Intensity-dependent Rabi model with a Kerr term: lowest level of a sector

A doublet (σz = ±1, σ₊ = σ₋† = |↑⟩⟨↓|) couples to an untruncated oscillator a. In units of a's quantum,
H = a†a + 0.25σz + 0.05a†²a² + 0.25(a√(a†a) + √(a†a)a†)(σ₊ + σ₋).
Enclose the lowest energy E among the states that H connects to |0,↓⟩ (no quanta).

Bounds are rounded outwards (lower ones down, upper ones up). Gaps, misses and percentage errors come from the printed numbers.

a√(a†a)σ₊ annihilates |0,↓⟩, and √(a†a)a†σ₊ and √(a†a)a†σ₋ alternately generate |0,↓⟩, |1,↑⟩, |2,↓⟩, |3,↑⟩, |4,↓⟩, …. In this chain d(n) = ⟨n|H|n⟩ and β(n) = ⟨n−1|H|n⟩², counting sites from 0.
|2j,↓⟩: d(2j) = 2j − 0.25 + 0.05(2j)(2j−1) = 0.2j² + 1.9j − 0.25, β(2j) = 0.0625(2j)².
|2j+1,↑⟩: d(2j+1) = (2j+1) + 0.25 + 0.05(2j+1)(2j) = 0.2j² + 2.1j + 1.25, β(2j+1) = 0.0625(2j+1)².
Thus d = −0.25, 1.25, 1.85, 3.55, 4.35, 6.25, 7.25, 9.35, … and β = 0, 0.0625, 0.25, 0.5625, 1, 1.5625, 2.25, 3.0625, ….

For any weight q > 0, a link can lower the energy by at most qψ(n)² + (β/q)ψ(n−1)², by a completed square. So H ≥ diag R, with R(n) = d(n) − q(n) − β(n+1)/q(n+1) and q(0) = 0. The weights q(2j) = 0.5(2j) and q(2j+1) = 2j+1 give
R(2j) = 0.2j² + 1.9j − 0.25 − 0.5(2j) − 0.0625(2j+1) = 0.2j² + 0.775j − 0.3125,
R(2j+1) = 0.2j² + 2.1j + 1.25 − (2j+1) − 0.125(2j+2) = 0.2j² − 0.15j.
So R = −0.3125, 0, 0.6625, 0.05, 2.0375, … and E ≥ R(0) = −0.3125.

Now keep sites 0 to 3 exact. For the tail, q(2j) = 0.625(2j) and q(2j+1) = 0.625(2j+1) give
R(2j) = 0.2j² + 1.9j − 0.25 − 0.625(2j) − 0.1(2j+1) = 0.2j² + 0.45j − 0.35,
R(2j+1) = 0.2j² + 2.1j + 1.25 − 0.625(2j+1) − 0.1(2j+2) = 0.2j² + 0.65j + 0.425.
Beyond site 3, R(n) ≥ R(4) = 1.35 ≥ x = −0.2942, so there the pivots of H − x, eliminated inwards by p(n) = d(n) − x − β(n+1)/p(n+1), are at least q(n). From q(4) = 2.5, rounding down:
p(3): 3.8442 − 1/2.5 → 3.4442
p(2): 2.1442 − 0.5625/3.4442 → 1.9808
p(1): 1.5442 − 0.25/1.9808 → 1.4179
p(0): 0.0442 − 0.0625/1.4179 → 0.0001
All are positive, so E ≥ −0.2942. The state ψ = (100, −18, 4, −1) has Σψ² = 10341 and Σdψ² = −2500 + 405 + 29.6 + 3.55 = −2061.85, and the links subtract 2(1800√0.0625 + 72√0.25 + 4√0.5625) ≥ 978, so ⟨H⟩ ≤ (−2061.85 − 978)/10341 ≤ −0.2939.

The coupling lowers the level by S = d(0) − E ≈ 0.0441. Each row is a separate certificate, whose pivots keep more digits than the worked ones.
last site kept | lower (pivots) | upper (chain cut there) | gap/S | time
1 | −0.2965 | −0.2905 | 0.14 | 3 ms
2 | −0.29437 | −0.29379 | 0.013 | 4 ms
3 | −0.294081 | −0.294048 | 7.5e-4 | 3 ms
4 | −0.2940666 | −0.2940644 | 5.0e-5 | 3 ms
5 | −0.29406552 | −0.29406541 | 2.5e-6 | 3 ms
6 | −0.2940654699 | −0.2940654646 | 1.2e-7 | 3 ms

The bound −0.3125 misses by 42% of S, of which 61% is ⟨R⟩ − R(0) and 39% the dropped squares. Uncertified, ⟨a†a⟩ ≈ 0.0341 and ⟨σz⟩ ≈ −0.940.

Second-order perturbation theory about site 0 gives −0.25 − 0.0625/1.5 ≈ −0.291667, which is too high by 5.4% of S. Fourth order adds (0.0625/1.5²)(0.0625/1.5 − 0.25/2.1) ≈ −0.002149, and the sum, −0.293816, is too high by 0.57% of S. Without the odd links (rotating-wave approximation) the lowest level is the unpaired |0,↓⟩, at −0.25, which is too high by 100% of S.

With the couplings scaled by λ, new round weights, and the miss and S taken from each row's upper bound:
λ | bound from the least R | E | its miss/S
0.25 | −0.253125 | [−0.252613, −0.252612] | 20%
0.5 | −0.2750 | [−0.2606, −0.2605] | 138%
1.5 | −0.4375 | [−0.3581, −0.3580] | 74%
2 | −0.5625 | [−0.4795, −0.4794] | 36%
3 | −2.500 | [−1.823, −1.822] | 43%